Sums of squares for a spin-½ chain of period two with YYX, YY, X and Z terms

Each cell n ∈ ℤ has two spins ½, with Pauli matrices (Xₙ, Yₙ, Zₙ) and (X′ₙ, Y′ₙ, Z′ₙ), and

H = Σₙ [−YₙY′ₙXₙ₊₁ + 2 (YₙY′ₙ + X′ₙ) − 0.5 Zₙ].

Bound the ground-state energy per cell, e, by writing H as a constant plus squares.

Bounds are rounded outwards (lower ones down, upper ones up). Gaps come from the printed numbers.

Term by term, e ≥ −5.5. Anticommuting terms do better, with a term shared among its translates where that helps: (−0.5Y₁Y′₁X₂ − 0.5Y₂Y′₂X₃ − 0.5Z₂)² = 0.75 and (2Y₁Y′₁ + 2X′₁)² = 8, so e ≥ −√0.75 − √8 ≥ −3.695.

A square A†A has a nonnegative mean, and a Pauli string's lies in [−1, 1]. Write ≃ for equality once summed over translates.
A = 10 + 12X′₁ + 7iY₁Z′₁ − 2Y₁Y′₁X₂ has A†A = 297 + 240X′₁ + 168Y₁Y′₁ + 28X′₁X₂ − 40Y₁Y′₁X₂.
B = 4 − 2X₂ + 7Y₁Y′₁ − 5iY₁Z′₁ − Y₁Y′₁X₂ has B†B = 95 + 70X′₁ − 30X₂ + 60Y₁Y′₁ − 10X′₁X₂ − 36Y₁Y′₁X₂ ≃ 95 − 30X₁ + 70X′₁ + 60Y₁Y′₁ − 10X′₁X₂ − 36Y₁Y′₁X₂.
C = 12 + 5X₂ − 6Z₂ − iY₁Z′₁ + 7Y₂Y′₂ − 3Y₁Y′₁X₂ − 2Y₂Y′₂X₃ has C†C = 268 + 120X₂ − 144Z₂ − 28X₃ − 30Y₁Y′₁ − 6X′₁X₂ + 168Y₂Y′₂ − 72Y₁Y′₁X₂ − 48Y₂Y′₂X₃ ≃ 268 + 92X₁ − 144Z₁ + 138Y₁Y′₁ − 6X′₁X₂ − 120Y₁Y′₁X₂.
The summand of H is then ≃ 0.00527 A†A + 0.0105 B†B + 0.00343 C†C − 3.48193 − 0.00056 X₁ − 0.00608 Z₁ + 0.0002 X′₁ + 0.0113 Y₁Y′₁ − 0.02198 X′₁X₂ + 0.0004 Y₁Y′₁X₂, so e ≥ −3.52245, after subtracting the sizes of the leftover strings.

Matrix-product states of bond dimension χ give e ≤ −3.47753 (χ = 2) and −3.47773 (χ = 4 to 32). From its unrounded means, the best has ⟨A†A⟩ = 1.04, ⟨B†B⟩ = 0.99 and ⟨C†C⟩ = 1.83. With their weights these contribute 0.0055 + 0.0104 + 0.0063 = 0.0222 to its excess of about 0.0447 over −3.52245, and the leftover strings the rest. The best product state found has −3.04082, which puts the correlation energy at about 0.43691. Gaps to −3.47773 below are fractions of that.

A semidefinite program finds the best squares built from all strings, of limited length, in a window of sites (ordered 1, 1′, 2, …), with leftover terms of H bounded by their size:

most factors | most sites spanned | window | strings | e ≥ | gap | time
1 | 1 | 4 | 13 | −4.202 | 166% | 0.02 s
1 | 1 | 12 | 37 | −4.202 | 166% | 0.03 s
2 | 2 | 4 | 40 | −3.494 | 3.7% | 0.04 s
2 | 2 | 10 | 112 | −3.4803 | 0.59% | 0.7 s
2 | 3 | 6 | 100 | −3.47871 | 0.22% | 0.3 s
3 | 3 | 4 | 112 | −3.494 | 3.7% | 0.2 s
3 | 3 | 6 | 208 | −3.47828 | 0.13% | 3 s
2 | 3 | 10 | 184 | −3.47801 | 0.064% | 5 s

So −3.47801 ≤ e ≤ −3.47773. The lower bound comes from the row (2, 3, 10), by a separate certificate that is not printed. The row (2, 3, 6) falls from −3.47871 to −3.4790 when the squares may not use Y′ₙ anywhere, −3.4790 without Yₙ, −3.4789 without YₙZ′ₙ, −3.4789 without Z′ₙ, −3.47881 without Zₙ, −3.47881 without XₙZ′ₙ, −3.4788 without ZₙY′ₙ and −3.47874 without the identity. Other strings, which it uses no more than these, were not tested.

uncertified mean | best row's optimum | trial state
YₙY′ₙXₙ₊₁ | 0.443 | 0.441
YₙY′ₙ | −0.656 | −0.656
X′ₙ | −0.742 | −0.743
Zₙ | 0.477 | 0.478
Xₙ | −0.562 | −0.561
X′ₙXₙ₊₁ | 0.362 | 0.362